Lowest subband of a wire of L-shaped section with 250 meV barriers

In this cross-section the outer rectangles reach to infinity. The inner columns are 4 and 8 nm wide, and the inner rows, from the top, 5 and 5 nm high.

  1    2    3    4
  5   [6]   7    8
  9  [10] [11]  12
 13   14   15   16

Brackets mark the well material, with V = 0 and effective mass m = 0.045. Elsewhere V = 250 meV and m = 0.08. Bound the lowest level E of −∇·c∇ + V in the plane, where c = (38.1/m) meV·nm². Then bound the probabilities of some well-occupied rectangles.

Bounds, including those on probabilities, are rounded outwards (lower ones down, upper ones up). Gaps and the probabilities' ranges come from the printed bounds.

In meV and nm, c = 846.7 in the well and 476.3 outside. Motion along any one column or row costs at least that line's one-dimensional lowest level ε.

line | well widths | ε ≥
column 1, 5, 9, 13 | no well | 250
column 2, 6, 10, 14 | 10 nm | 37.8
column 3, 7, 11, 15 | 5 nm | 86.6
column 4, 8, 12, 16 | no well | 250
row 1, 2, 3, 4 | no well | 250
row 5, 6, 7, 8 | 4 nm | 107.4
row 9, 10, 11, 12 | 12 nm | 29.3
row 13, 14, 15, 16 | no well | 250

With ε as the potential along the other axis, and the smaller c throughout, the adiabatic bound is E ≥ 89.0 by columns and 83.3 by rows. Hard walls around a 12×5 nm rectangle give E ≤ 846.7×169π²/3600 ≤ 392.3, too high to show binding.

Hersch's method gives each shared border its own number p, and adds p∫ψ² over that border to the energy on one side and −p∫ψ² on the other, which changes nothing in total. Each rectangle then separates into intervals with these Robin coefficients at their ends (c∂ψ/∂n + pψ = 0), and E is at least the lowest rectangle's level. The table gives each interval's two coefficients and its ground state, with rounded constants and coordinates measured within the rectangle, and adds up the exact levels, each rounded down.

rectangle | x ends: ground state | y ends: ground state | level ≥
1 | (open, −180): exp(0.378x) | (−195, open): exp(−0.409y) | 250 − 68.1 − 79.9 = 102.0
2 | (180, 210): cos(0.399x − 0.76) | (−325, open): exp(−0.682y) | 250 + 75.6 − 221.8 = 103.8
3 | (−210, 75): cosh(0.441(8−x) + 0.37) | (−165, open): exp(−0.346y) | 250 − 92.8 − 57.2 = 100.0
4 | (−75, open): exp(−0.157x) | (−255, open): exp(−0.535y) | 250 − 11.9 − 136.6 = 101.5
5 | (open, −280): exp(0.588x) | (−20, 195): sin(0.185(5−y) + 0.42) | 250 − 164.7 + 16.2 = 101.5
6 | (280, 130): cos(0.315x − 0.81) | (−70, 325): sin(0.137(5−y) + 0.34) | 84.2 + 15.8 = 100.0
7 | (−130, 125): cosh(0.273(8−x) + 2.0) | (−230, 165): cosh(0.484(5−y) + 0.90) | 250 − 35.6 − 111.7 = 102.7
8 | (−125, open): exp(−0.262x) | (−235, 255): sinh(0.493(5−y) + 1.6) | 250 − 32.9 − 115.9 = 101.2
9 | (open, −290): exp(0.609x) | (185, 20): sin(0.239y + 0.55) | 250 − 176.6 + 27.1 = 100.5
10 | (290, −5): cos(0.236x − 0.97) | (285, 70): cos(0.250y − 0.93) | 47.0 + 52.9 = 99.9
11 | (5, 315): sin(0.153(8−x) + 0.39) | (280, 230): cos(0.308y − 0.82) | 19.7 + 80.5 = 100.2
12 | (−315, open): exp(−0.661x) | (180, 235): cos(0.354y − 0.82) | 250 − 208.4 + 59.5 = 101.1
13 | (open, −190): exp(0.399x) | (open, −185): exp(0.388y) | 250 − 75.9 − 71.9 = 102.2
14 | (190, −25): sin(0.210x + 0.49) | (open, −285): exp(0.598y) | 250 + 21.0 − 170.6 = 100.4
15 | (25, 195): sin(0.180(8−x) + 0.41) | (open, −280): exp(0.588y) | 250 + 15.4 − 164.7 = 100.7
16 | (−195, open): exp(−0.409x) | (open, −180): exp(0.378y) | 250 − 79.9 − 68.1 = 102.0

Hence E ≥ 99.9, set by rectangle 10. Subdividing tightens this. Each row below uses the optimal p on its grid for the lower bound, and Rayleigh–Ritz with piecewise biquadratic functions for the upper one. Those end in exponential tails.

parts per inner side | per open side | numbers p | lower | upper | gap/upper | time
1 | 1 | 24 | 100.4 | 103.2 | 2.7% | 7 ms
2 | 2 | 112 | 101.57 | 102.44 | 0.85% | 30 ms
4 | 4 | 480 | 102.04 | 102.30 | 0.25% | 60 ms
8 | 8 | 1984 | 102.199 | 102.262 | 0.062% | 0.2 s
16 | 17 | 8580 | 102.241 | 102.258 | 0.017% | 1.5 s

Against 102.258, the adiabatic 89.0 is 13% too low, Hersch's 99.9 is 2.3% too low, and the hard-wall value is 3.84 times as high.

Add a potential ±v where the ground state has probability P. As a trial state it gives E(±v) ≤ E ± vP, so with E ≤ 102.258, Hersch's lower bounds on E(+v) and E(−v) confine P.

place | v | E(+v) ≥ | E(−v) ≥ | proved range of P | best trial state
11 | 5 | 104.326 | 99.981 | 41.3% to 45.6% | 43.4%
10 | 5 | 103.427 | 100.930 | 23.3% to 26.6% | 25.0%
6 | 5 | 102.820 | 101.544 | 11.2% to 14.3% | 12.7%
7 | 5 | 102.538 | 101.852 | 5.6% to 8.2% | 6.9%
the barrier | 5 | 103.133 | 101.249 | 17.5% to 20.2% | 18.9%